Ground-state bootstrap of an anharmonic well in a magnetic field

A spinless particle of unit mass and charge moves in ℝ², with ħ = 1, in a uniform field B = 1 across the plane. H = ½(p − A)² + V, with A = ½B(−y, x) and
  V = 0.5x² + 0.25x⁴ − y² + 0.25y⁴ − 0.5x.
Bound the ground energy E₀ on both sides.

Bounds, including those on V and trial energies, are rounded outwards (lower ones down, upper ones up). Widths, growth factors and percentages come from the printed numbers, and keep two significant digits.

Expanded,
  H = 0.5p_x² + 0.5p_y² − 0.5xp_y + 0.5yp_x + 0.25x⁴ + 0.25y⁴ + 0.625x² − 0.875y² − 0.5x.
Means are averaged over the symmetry y → −y with complex conjugation. The equations of motion are
  i[H, x] = p_x + 0.5y
  i[H, y] = p_y − 0.5x
  i[H, p_x] = 0.5p_y − x³ − 1.25x + 0.5
  i[H, p_y] = −0.5p_x − y³ + 1.75y
and stationarity gives
  O = y: ⟨p_y⟩ − 0.5⟨x⟩ = 0
  O = p_x: 0.5⟨p_y⟩ − ⟨x³⟩ − 1.25⟨x⟩ + 0.5 = 0
  O = xy: ⟨xp_y⟩ + ⟨yp_x⟩ − 0.5⟨x²⟩ + 0.5⟨y²⟩ = 0
  O = xp_x: ⟨p_x²⟩ + 0.5⟨xp_y⟩ + 0.5⟨yp_x⟩ − ⟨x⁴⟩ − 1.25⟨x²⟩ + 0.5⟨x⟩ = 0
  O = yp_y: ⟨p_y²⟩ − 0.5⟨xp_y⟩ − 0.5⟨yp_x⟩ − ⟨y⁴⟩ + 1.75⟨y²⟩ = 0
No operator lowers the ground energy, so ⟨O†[H, O]⟩ ≥ 0:
  O = x − iy: −⟨xp_y⟩ + ⟨yp_x⟩ + 0.5⟨x²⟩ + 0.5⟨y²⟩ + 1 ≥ 0
  O = p_x + ip_y: −0.5⟨p_x²⟩ − 0.5⟨p_y²⟩ + ⟨x³p_y⟩ − ⟨y³p_x⟩ + 1.25⟨xp_y⟩ + 1.75⟨yp_x⟩ − 0.5⟨p_y⟩ + 1.5⟨x²⟩ + 1.5⟨y²⟩ − 0.25 ≥ 0
  O = p_x − ip_y: 0.5⟨p_x²⟩ + 0.5⟨p_y²⟩ − ⟨x³p_y⟩ + ⟨y³p_x⟩ − 1.25⟨xp_y⟩ − 1.75⟨yp_x⟩ + 0.5⟨p_y⟩ + 1.5⟨x²⟩ + 1.5⟨y²⟩ − 0.25 ≥ 0
  O = p_x − ix: −⟨p_x²⟩ + 0.5⟨xp_y⟩ − 0.5⟨yp_x⟩ − ⟨x⁴⟩ + 0.25⟨x²⟩ + 0.5⟨x⟩ + 1.125 ≥ 0
  O = p_y − iy: −⟨p_y²⟩ + 0.5⟨xp_y⟩ − 0.5⟨yp_x⟩ − ⟨y⁴⟩ + 3.25⟨y²⟩ − 0.375 ≥ 0

The lowest Landau level and V ≥ −1.115, which a sum of squares proves, give E₀ ≥ −0.615. With mixed moments, H equals −0.34 + v†Gv, where the positive pivots of G's Gaussian elimination show that it is a sum of squares:
  v = (p_y, ip_x, y², x², iy, x, 1), G = [0.5, −0.285, 0, 0, −0.225, −0.25, 0; −0.285, 0.5, 0, 0.08, 0.25, 0.605, −0.144; 0, 0, 0.25, 0, 0, 0, −0.511; 0, 0.08, 0, 0.25, 0.029, 0, −0.099; −0.225, 0.25, 0, 0.029, 0.147, 0.279, −0.052; −0.25, 0.605, 0, 0, 0.279, 0.823, −0.17; 0, −0.144, −0.511, −0.099, −0.052, −0.17, 1.17], pivots ≈ 0.50, 0.34, 0.25, 0.23, 0.0018, 0.012, 0.045
So E₀ ≥ −0.34.

By themselves, squares O†O with O above weight 2 add nothing, since their leading terms can't cancel. They count in the rows that impose both ⟨O†O⟩ ≥ 0 and ⟨O†[H, O]⟩ ≥ 0. The weights are 1 for x and y and 2 for each momentum. The table has the least and greatest ⟨H⟩ that the constraints allow, for all O up to a weight, from exactly checked semidefinite duals. The width between them is relative to E₀ − min V ≈ 1.49.

constraints | free moments | lower | upper | width | seconds
squares only | 16 | −0.29 | none | — | 0.02
both, weight 2 | 13 | −0.29 | 0.64 | 0.62 | 0.05
both, weight 3 | 27 | 0.323 | 0.55 | 0.15 | 0.1
both, weight 4 | 43 | 0.3755 | 0.448 | 0.049 | 0.5
both, weight 5 | 70 | 0.376566 | 0.37691 | 2.3×10⁻⁴ | 3
both, weight 6 | 99 | 0.37659016 | 0.37659092 | 5.1×10⁻⁷ | 15

A trial state with 46 oscillator states a mode gives E₀ ≤ 0.37659045. With constraints left out at weight 5, each bound's distance from the opposite end of the best interval, [0.37659016, 0.37659045], grows by the factor in brackets:

restriction | lower | upper
momenta appear in no product | 0.282 (×3900) | 0.57 (×600)
no product of two momenta | 0.37596 (×26) | 0.439 (×200)
no O above weight 2 mixes variables | 0.3690 (×310) | 0.431 (×170)
⟨O†[H, O]⟩ ≥ 0 only to weight 4, stationarity kept | 0.3755 (×45) | 0.448 (×220)
⟨O†O⟩ only to weight 4 | 0.376511 (×3.2) | 0.3846 (×25)

With ⟨H⟩ at most the trial state's energy, the constraints bound other means, beside uncertified values.

mean of | certified at weight 5 | an optimum with squares only
L = xp_y − yp_x | [0.34775, 0.34793] | 0.64
x² + y² | [1.58940, 1.58967] | 2.43
x | [0.25751, 0.25753] | 0.24
x² − y² | [−0.83619, −0.83594] | −1.65
(x² + y²)² | [4.12942, 4.13032] | 6.00

The trial states (x + iy)ᵐ exp(−(x² + y²)/4v) have energies
  m = 0: 0.25/v − 0.25v + 1.5v² ≤ 0.746 at v = 0.47
  m = 1: 0.5/v − 0.5 − 0.5v + 4.5v² ≤ 1.270 at v = 0.4
At B = 0, weight 5 and a trial state put the ground energy in [0.258900, 0.258917], so the diamagnetic shift is in [0.1176731, 0.1176905]. Keeping the zero-field state adds B²⟨x² + y²⟩/8 ≈ 0.2017, which is 71% above the shift's upper bound. In other fields, at weight 5:

B | E₀ | ⟨xp_y − yp_x⟩
0.5 | [0.28948, 0.28997] | [0.1598, 0.1604]
1.5 | [0.50808, 0.50867] | [0.5956, 0.5985]
2 | [0.6691, 0.6725] | [0.935, 0.960]